Weighted cluster bounds for the spinless t–V model on the distorted diamond chain at n = 1/2

Spinless fermions move on an infinite one-dimensional lattice with sites A, B and C in each cell. Each cell's bonds, with the far end's cell offset in brackets, are of two types:
  α (strong sides): A–B, C–A(1), with t = 1, V = 4
  β (weak sides): A–C, B–A(1), with t = 0.5, V = 2
Coordination numbers are 4 for A, and 2 for B and C.

  H = Σ_bonds [−t T_ij + V q_i q_j],

with T_ij = c†_i c_j + h.c. and q_i = n_i − ½. There are n = 1/2 fermions per site, or 3/2 per cell, and e is the ground-state energy per site. How well do clusters of 2 to 14 sites bound e from below?

Bounds are rounded outwards (lower ones down, upper ones up). Unless stated otherwise, gaps and percentages come from the printed numbers.

Single bonds. First write H as a sum of two-site operators h.
  α, 2 per cell (1 = A, 2 = B): h = −T_12 + 4 q_1 q_2. With N = 0 to 2 fermions the lowest levels are 1, −2 and 1.
  β, 2 per cell (1 = A, 2 = C): h = −0.5 T_12 + 2 q_1 q_2. The levels are 0.5, −1 and 0.5.
The minima add, so e ≥ [2 × (−2) + 2 × (−1)]/3 = −2.0000.

Upper bounds come from trial states. Uncorrelated sites, filled at random, have energy 0. A Hartree–Fock state in a quadrupled cell (densities that differ by up to 0.86 on equivalent sites) gives e ≤ −0.930252. A matrix-product state of bond dimension 16 gives e ≤ −0.839819. Large domains of trial states with densities 1/3 and 2/3 give e ≤ −1.146772. A gap is the distance from a lower bound to −1.146772, relative to the energy 1.146772 gained over the uncorrelated sites.

Anderson's clusters. Averaging a ground state over the lattice's symmetries keeps its energy and gives equivalent terms equal means. The equivalent sites are B ~ C. So if a cluster operator h has the same total coefficient, for each type of term, as one cell of H, then 3e = ⟨h⟩, which is at least the lowest level λ of h over all sectors of particle number. Particle–hole symmetry makes a chemical potential unnecessary. A cluster's means refer to the lowest state of h, or to a mixture if there are several. The table gives the lower bound on e when each total is shared equally, and when the shares are optimized. Sites are named by position, so B1 is site B of cell 1.
row | sites | shape | bonds | largest sector | equal weights | optimized | gap | seconds
(a) | A0 B0 C0 | path | 1α 1β | 3 | −1.457428 | −1.457428 | 27% | <0.1
(b) | A0 B0 A1 | path | 1α 1β | 3 | −1.457428 | −1.457428 | 27% | <0.1
(c) | A0 B0 C0 A1 | 4-ring | 2α 2β | 6 | −1.412023 | −1.412023 | 23% | <0.1
(d) | A0 B0 C0 A1 B1 | 4-ring, one dangling site | 3α 2β | 10 | −1.212398 | −1.168759 | 1.9% | <0.1
(e) | C0 A1 B1 C1 A2 B2 | 4-ring, two dangling sites | 4α 2β | 20 | −1.176264 | −1.162454 | 1.4% | <0.1
(f) | A0 B0 C0 A1 B1 C1 | 4-ring, two dangling sites | 3α 3β | 20 | −1.218236 | −1.154058 | 0.64% | 0.1
(g) | A0 B0 C0 A1 B1 C1 A2 | two 4-rings | 4α 4β | 35 | −1.237673 | −1.148615 | 0.16% | <0.1
(h) | A0 B0 C0 A1 B1 C1 A2 B2 | two 4-rings, one dangling site | 5α 4β | 70 | −1.186186 | −1.148529 | 0.15% | 0.3
(i) | C0 A1 B1 C1 A2 B2 C2 A3 B3 | two 4-rings, two dangling sites | 6α 4β | 126 | −1.163157 | −1.148512 | 0.15% | 0.3
(j) | A0 B0 C0 A1 B1 C1 A2 B2 C2 | two 4-rings, two dangling sites | 5α 5β | 126 | −1.188944 | −1.147925 | 0.10% | 0.4
(k) | A0 B0 C0 A1 B1 C1 A2 B2 C2 A3 | three 4-rings | 6α 6β | 252 | −1.206337 | −1.147177 | 0.035% | 0.4
(l) | C0 A1 B1 C1 A2 B2 C2 A3 B3 C3 A4 B4 | three 4-rings, two dangling sites | 8α 6β | 924 | −1.158557 | −1.147173 | 0.035% | 1
(m) | A0 B0 C0 A1 B1 C1 A2 B2 C2 A3 B3 C3 | three 4-rings, two dangling sites | 7α 7β | 924 | −1.176882 | −1.147166 | 0.034% | 2
(n) | A0 B0 C0 A1 B1 C1 A2 B2 C2 A3 B3 C3 A4 B4 | four 4-rings, one dangling site | 9α 8β | 3432 | −1.169804 | −1.146953 | 0.016% | 15
With equal weights (f), (g), (h), (j), (k), (m) and (n) each lose to some smaller cluster. Optimized, (f) with 6 sites beats every equal-weight row.

Number the sites as listed, from 1. Row (d) has bonds α 12 34 45, β 13 24. Its optimized weights round to
  h = −0.34 T_12 − 0.56 T_34 − 1.1 T_45 − 0.42 T_13 − 0.58 T_24 + 0.31 q_1 q_2 + 6.8 q_3 q_4 + 0.89 q_4 q_5 − 0.57 q_1 q_3 + 4.57 q_2 q_4.
With 0, 1, 2, … fermions the lowest levels are about 3.00, −3.507, −3.506, −3.506, −3.507, 3.00. The proved minimum gives e ≥ −3.506898/3 = −1.168966. A separate certificate, not shown, has less rounded coefficients, and its own minimum over all particle numbers gives −1.168759.

Row (e) has bonds α 12 23 45 56, β 24 35. Its optimized weights round to
  h = −1.27(T_12 + T_56)/2 − 0.73(T_23 + T_45)/2 − (T_24 + T_35)/2 − 0.43(q_1 q_2 + q_5 q_6)/2 + 8.43(q_2 q_3 + q_4 q_5)/2 + 4(q_2 q_4 + q_3 q_5)/2.
The levels are about 3.00, −0.97, −3.487, −3.488, −3.487, −0.97, 3.00. The proved minimum gives e ≥ −3.487717/3 ≥ −1.162573. A separate certificate with less rounded coefficients gives −1.162454.

Row (f) has bonds α 12 34 45, β 13 24 46. Its optimized weights round to
  h = −0.3 T_12 − 0.6 T_34 − 1.1 T_45 − 0.21 T_13 − 0.36 T_24 − 0.43 T_46 − 0.23 q_1 q_2 + 6.58 q_3 q_4 + 1.65 q_4 q_5 + 0.08 q_1 q_3 + 3.79 q_2 q_4 + 0.13 q_4 q_6.
The levels are about 3.00, −3.462, −3.462, −3.39, −3.462, −3.462, 3.00. The proved minimum gives e ≥ −3.462206/3 ≥ −1.154069. A separate certificate with less rounded coefficients gives −1.154058.

Row (j) has bonds α 12 34 45 67 78, β 13 24 46 57 79. In its certificate, h is the sum over rows of the coefficient times the average of the operators.
operators | equal share | mean at equal shares (uncertified) | optimized coefficient, rounded
T_ij on α bonds, total −2:
  T_12 | 1/5 | 0.74 | −0.157
  T_34 | 1/5 | 0.39 | −0.679
  T_45 | 1/5 | 0.38 | −0.609
  T_67 | 1/5 | 0.34 | −0.216
  T_78 | 1/5 | 0.42 | −0.339
T_ij on β bonds, total −1:
  T_13 | 1/5 | 0.14 | −0.071
  T_24 | 1/5 | 0.06 | −0.251
  T_46 | 1/5 | 0.12 | −0.353
  T_57 | 1/5 | 0.11 | −0.217
  T_79 | 1/5 | 0.17 | −0.108
q_i q_j on α bonds, total 8:
  q_1 q_2 | 1/5 | −0.24 | −0.409
  q_3 q_4 | 1/5 | −0.22 | 2.405
  q_4 q_5 | 1/5 | −0.22 | 3.63
  q_6 q_7 | 1/5 | −0.22 | 2.374
  q_7 q_8 | 1/5 | −0.23 | 0
q_i q_j on β bonds, total 4:
  q_1 q_3 | 1/5 | −0.16 | 0.364
  q_2 q_4 | 1/5 | −0.15 | 1.436
  q_4 q_6 | 1/5 | −0.19 | 1.259
  q_5 q_7 | 1/5 | −0.19 | 0.941
  q_7 q_9 | 1/5 | −0.21 | 0
The levels are about 3.00, −1.72, −3.444, −3.444, −3.444, −3.444, −3.444, −3.444, −1.72, 3.00. The proved minimum gives e ≥ −3.443783/3 ≥ −1.147928. A separate certificate with less rounded coefficients gives −1.147925. Equal weights let ⟨T_12⟩ exceed ⟨T_67⟩ by 0.40, and the optimum brings both to about 0.36.

Reweighting (j) gains 0.041019, or 97% of its gap at equal weights. By the unrounded bounds of separate runs, reweighting only q_i q_j gives 63% of that gain and only T_ij gives 45%.

Result: −1.146953 ≤ e ≤ −1.146772, a gap of 0.016%. The lower bound comes from row (n), by a separate certificate that is not shown. The best single-domain mean-field energy found, −0.930252, is too high by 0.216520 to 0.216701.